Consistent marginals for the spin-(½, 1) compass dimerized J₁–J₂ chain with a staggered field along x

Each cell n ∈ ℤ has spins aₙ and bₙ of lengths ½ and 1 (ħ = 1), and

H = Σₙ [aˣₙbˣₙ − 1.5 bᶻₙaᶻₙ₊₁ + 0.5 (aʸₙaʸₙ₊₁ + bʸₙbʸₙ₊₁) + 0.25 aˣₙ − 0.25 bˣₙ].

Bound the ground-state energy per cell, e, by requiring a cluster's density matrix to look translation invariant.

Gaps and percentages come from the printed, rounded numbers, unless stated otherwise.

On the consecutive sites b₁, a₂, b₂, a₃ (written b₁…a₃), sharing each term equally among its copies gives

K = aˣ₂bˣ₂ − (3/4) (bᶻ₁aᶻ₂ + bᶻ₂aᶻ₃) + (1/2) (aʸ₂aʸ₃ + bʸ₁bʸ₂) + (1/8) (aˣ₂ + aˣ₃) − (1/8) (bˣ₁ + bˣ₂),

whose translates add up to H. The lowest of the 36 levels of K is −1.140652. So e ≥ −1.14066 (bounds are verified and rounded outwards). Averaged over translations, the true state has the same reduced density matrix (marginal) on b₁a₂ and b₂a₃, and minimizing ⟨K⟩ under that condition raises the bound to −1.13367. To see what matters, each row below requires one more operator to have the same mean on all its copies in the cluster. Each was picked for its gain and simplicity, from up to 13 tried at that step.

operator | copies' means in the previous optimal density matrix | e ≥ | part of the full gain so far | lost if only this row is dropped (from unrounded values)
bᶻₙaᶻₙ₊₁ | 0.189, 0.239 | −1.13645 | 60% | 20%
bˣₙ | 0.689, 0.708 | −1.13598 | 67% | 30%
(bˣₙ)² | 0.783, 0.762 | −1.13453 | 88% | 12%
aˣₙ | −0.366, −0.374 | −1.13418 | 93% | 5%
(bᶻₙ)² | 0.621, 0.606 | −1.13382 | 98% | 2%
bˣₙaˣₙ₊₁ | −0.356, −0.352 | −1.13372 | 99% | 1%

The multipliers of these conditions add terms that cancel between translates. Rounded, they give the certificate

K′ = aˣ₂bˣ₂ − 1.1 bᶻ₁aᶻ₂ − 0.4 bᶻ₂aᶻ₃ + 0.5 aʸ₂aʸ₃ + 0.5 bʸ₁bʸ₂ + 0.28 aˣ₂ − 0.03 aˣ₃ − 0.28 bˣ₁ + 0.03 bˣ₂ + 0.14 (bˣ₁)² − 0.14 (bˣ₂)² + 0.04 (bᶻ₁)² − 0.04 (bᶻ₂)² − 0.1 bˣ₁aˣ₂ + 0.1 bˣ₂aˣ₃.

The lowest of the 36 levels of K′ is −1.13377. So e ≥ −1.13377. The last row's −1.13372 uses the multipliers before rounding, and the full −1.13367 uses all the conditions, in separate certificates.

Matrix-product states of bond dimension χ give e ≤ −1.055 (χ = 2), −1.078 (χ = 4) and −1.081 (χ = 8 to 32). The best product state found has −0.912, so the correlation energy is about 0.169. The table's three lower bounds impose no condition, equal means for the terms of H, and equal marginals. The gap from the third to −1.081 is given relative to the correlation energy.

best cluster tried of each length | states | no condition | terms of H | marginals | gap | time
b₁…a₃ | 36 | −1.14066 | −1.13595 | −1.13367 | 31% | 0.02 s
b₁…b₃ | 108 | −1.156 | −1.117 | −1.096 | 8.9% | 0.09 s
a₁…b₃ | 216 | −1.172 | −1.110 | −1.096 | 8.9% | 0.6 s

Hence −1.096 ≤ e ≤ −1.081. The lower bound comes from the marginals on a₁…b₃, by a separate certificate that is not printed. On a₁…b₃, operators outside H close 48% of the gap left at −1.110.

uncertified mean (a selection) | optimum on 4 spins | on 6 | trial state
aˣₙbˣₙ | −0.314 | −0.322 | −0.326
bᶻₙaᶻₙ₊₁ | 0.213 | 0.200 | 0.207
aʸₙaʸₙ₊₁ | −0.069 | −0.039 | −0.032
bʸₙbʸₙ₊₁ | −0.386 | −0.326 | −0.273
aˣₙ | −0.375 | −0.404 | −0.405
bˣₙ | 0.716 | 0.756 | 0.767
(bˣₙ)² | 0.777 | 0.796 | 0.803
(bᶻₙ)² | 0.608 | 0.599 | 0.612

The optimum has entropy under 0.01 bits on b₁…a₃ but 0.97 on b₁a₂, a drop that no translation-invariant state can have. On a₁…b₃ the drop is 1.2 bits.

With coefficient g on O = −aˣₙ + bˣₙ, equal marginals within b₁…b₃ and freshly optimized trial states with χ ≤ 16 give:

g | e ≥ | e ≤ | product state | gap | ⟨O⟩ at the optimum | in the trial state
−0.125 | −0.971 | −0.956 | −0.814 | 11% | 0.776 | 0.827
−0.25 | −1.096 | −1.081 | −0.912 | 8.9% | 1.154 | 1.171
−0.375 | −1.249 | −1.237 | −1.070 | 7.2% | 1.276 | 1.299
−0.5 | −1.4126 | −1.4037 | −1.2500 | 5.8% | 1.338 | 1.355
−0.75 | −1.7559 | −1.7500 | −1.6250 | 4.7% | 1.400 | 1.409